Thermal correlation of the spin-½ XXZ model on the chain with third neighbours at T = 4

The infinite chain with third neighbours has a site at each integer. Sites that differ by 1 share a bond of type 1, and those that differ by 3 share a bond of type 2. Each site has Pauli matrices X, Y, Z, and H is the sum of XᵢXⱼ + YᵢYⱼ + (1/2) ZᵢZⱼ over bonds of type 1 and (1/2) XᵢXⱼ + (1/2) YᵢYⱼ + (1/4) ZᵢZⱼ over bonds of type 2. Bound ⟨X₁X₂⟩, where spin 1 is on the site at 0 and spin 2 is on the site at 1, in any equilibrium state at temperature T = 4 that has all of H's symmetries.

Bounds are rounded outwards (lower ones down, upper ones up), unless marked "about". Gaps come from the printed numbers.

In equilibrium no local operator a can lower the free energy, which gives the energy–entropy balance ⟨a†[H,a]⟩/T ≥ ⟨a†a⟩ ln(⟨a†a⟩/⟨aa†⟩). The right side is convex, and so at least its tangent (1 + t)⟨a†a⟩ − c⟨aa†⟩ whenever c ≥ eᵗ.

Let spins 3, 4, 5, 6, 7 and 8 be those at positions −1, 3, −3, 2, 4 and −2. Then [H, X₁] = −2iZ₁Y₂ − 2iZ₁Y₃ + iY₁Z₂ + iY₁Z₃ − iZ₁Y₄ − iZ₁Y₅ + (1/2)iY₁Z₄ + (1/2)iY₁Z₅ and [H, Z₁] = −2iY₁X₂ − 2iY₁X₃ + 2iX₁Y₂ + 2iX₁Y₃ − iY₁X₄ − iY₁X₅ + iX₁Y₄ + iX₁Y₅, and so on. Symmetry, with complex conjugation, reduces the averages needed below to m₁ = ⟨X₁X₂⟩, m₂ = ⟨Z₁Z₂⟩, m₃ = ⟨X₁X₄⟩, m₄ = ⟨Z₁Z₄⟩, m₅ = ⟨X₂X₃⟩, m₆ = ⟨X₂X₅⟩, m₇ = ⟨Z₂Z₃⟩ and m₈ = ⟨Z₂Z₅⟩. Each inequality is scaled to whole numbers.

For a lower bound:
a = X₂ − X₁ − iY₁Z₂ + iZ₁Y₂ has ⟨a†a⟩ = 4 − 8m₁ − 4m₂, ⟨aa†⟩ = 4 + 4m₂ and ⟨a†[H,a]⟩ = 12 − 40m₁ − 16m₂ − 16m₃ − 4m₄ + 24m₅ + 8m₆ + 6m₇ + 2m₈, and with t = 2, c = 15/2 gives 42 + 28m₁ + 76m₂ − 8m₃ − 2m₄ + 12m₅ + 4m₆ + 3m₇ + m₈ ≥ 0.
a = Z₂ − iX₁Y₂ + iY₁X₂ − Z₁ has ⟨a†a⟩ = 4 − 8m₁ − 4m₂, ⟨aa†⟩ = 4 + 8m₁ − 4m₂ and ⟨a†[H,a]⟩ = 16 − 48m₁ − 20m₂ − 16m₃ − 4m₄ + 24m₅ + 8m₆ + 6m₇ + 2m₈, and with t = 2, c = 15/2 gives 44 + 144m₁ − 46m₂ − 8m₃ − 2m₄ + 12m₅ + 4m₆ + 3m₇ + m₈ ≥ 0.
The positive operator (1 + Z₂Z₄)(1 + Z₁Z₄) gives 1 + m₂ + m₄ + m₇ ≥ 0.
The positive operator (1 − X₂X₃)(1 − Y₂Y₃) gives 1 − 2m₅ − m₇ ≥ 0.
Added with weights 4, 7, 20, 51, these make 547 + 1120m₁ + 2m₂ − 88m₃ − 2m₄ + 30m₅ + 44m₆ + 2m₇ + 11m₈ ≥ 0. As no m exceeds 1 in size, m₁ ≥ −363/560, about −0.648.

For an upper bound:
a = X₂ − X₁ + iY₁Z₂ − iZ₁Y₂ has ⟨a†a⟩ = 4 + 4m₂, ⟨aa†⟩ = 4 − 8m₁ − 4m₂ and ⟨a†[H,a]⟩ = −12 − 16m₁ − 16m₂ − 16m₃ − 4m₄ − 6m₇ − 2m₈, and with t = 1/8, c = 17/15 gives −89 − 392m₁ − 391m₂ − 120m₃ − 30m₄ − 45m₇ − 15m₈ ≥ 0.
a = Z₂ + iX₁Y₂ − iY₁X₂ − Z₁ has ⟨a†a⟩ = 4 + 8m₁ − 4m₂, ⟨aa†⟩ = 4 − 8m₁ − 4m₂ and ⟨a†[H,a]⟩ = −16 − 48m₁ + 12m₂ − 16m₃ − 4m₄ − 24m₅ − 8m₆ + 6m₇ + 2m₈, and with t = 1/2, c = 5/3 gives −20 − 224m₁ + 14m₂ − 24m₃ − 6m₄ − 36m₅ − 12m₆ + 9m₇ + 3m₈ ≥ 0.
The positive operator (1 + X₂X₃)(1 + Y₂Y₃) gives 1 + 2m₅ − m₇ ≥ 0.
The positive operator (1 + X₂X₄)(1 + X₁X₄) gives 1 + m₁ + m₃ + m₅ ≥ 0.
The positive operator (1 + X₂X₅)(1 + X₁X₅) gives 1 + m₁ + m₃ + m₆ ≥ 0.
Added with weights 1, 24, 177, 391, 288, these make 287 − 5089m₁ − 55m₂ − 17m₃ − 174m₄ − 119m₅ − 6m₇ + 57m₈ ≥ 0. As no m exceeds 1 in size, m₁ ≤ 715/5089, about 0.140.

Imposing this for every a on k connected sites, at 12 equally spaced t up to ±1.375, with stationarity and positive density matrices on k + 1 sites, is a semidefinite program. Gaps are relative to the size of a 14-site cluster's uncertified −0.28.
k | shapes of k sites | unknown averages | m₁ ≥ | m₁ ≤ | gap | time
1 | 1 | 4 | −1.000 | 0.504 | 537% | 0.1 s
2 | 2 | 10 | −0.578 | −0.038 | 193% | 0.3 s
3 | 4 | 125 | −0.457 | −0.128 | 118% | 5 s

At k = 3, the range is [−0.667, 0.670] without the balance inequalities, [−0.666, −0.108] with only the negative t, [−0.457, −0.105] with only the positive t, and [−0.524, −0.124] with four t up to ±1.125. Leaving out stationarity gives [−0.457, −0.126]. At other temperatures, with the t spaced to suit, it is [−0.074, −0.055] at T = 16, [−0.181, −0.093] at T = 8, [−0.665, −0.136] at T = 2 and [−0.666, −0.152] at T = 1.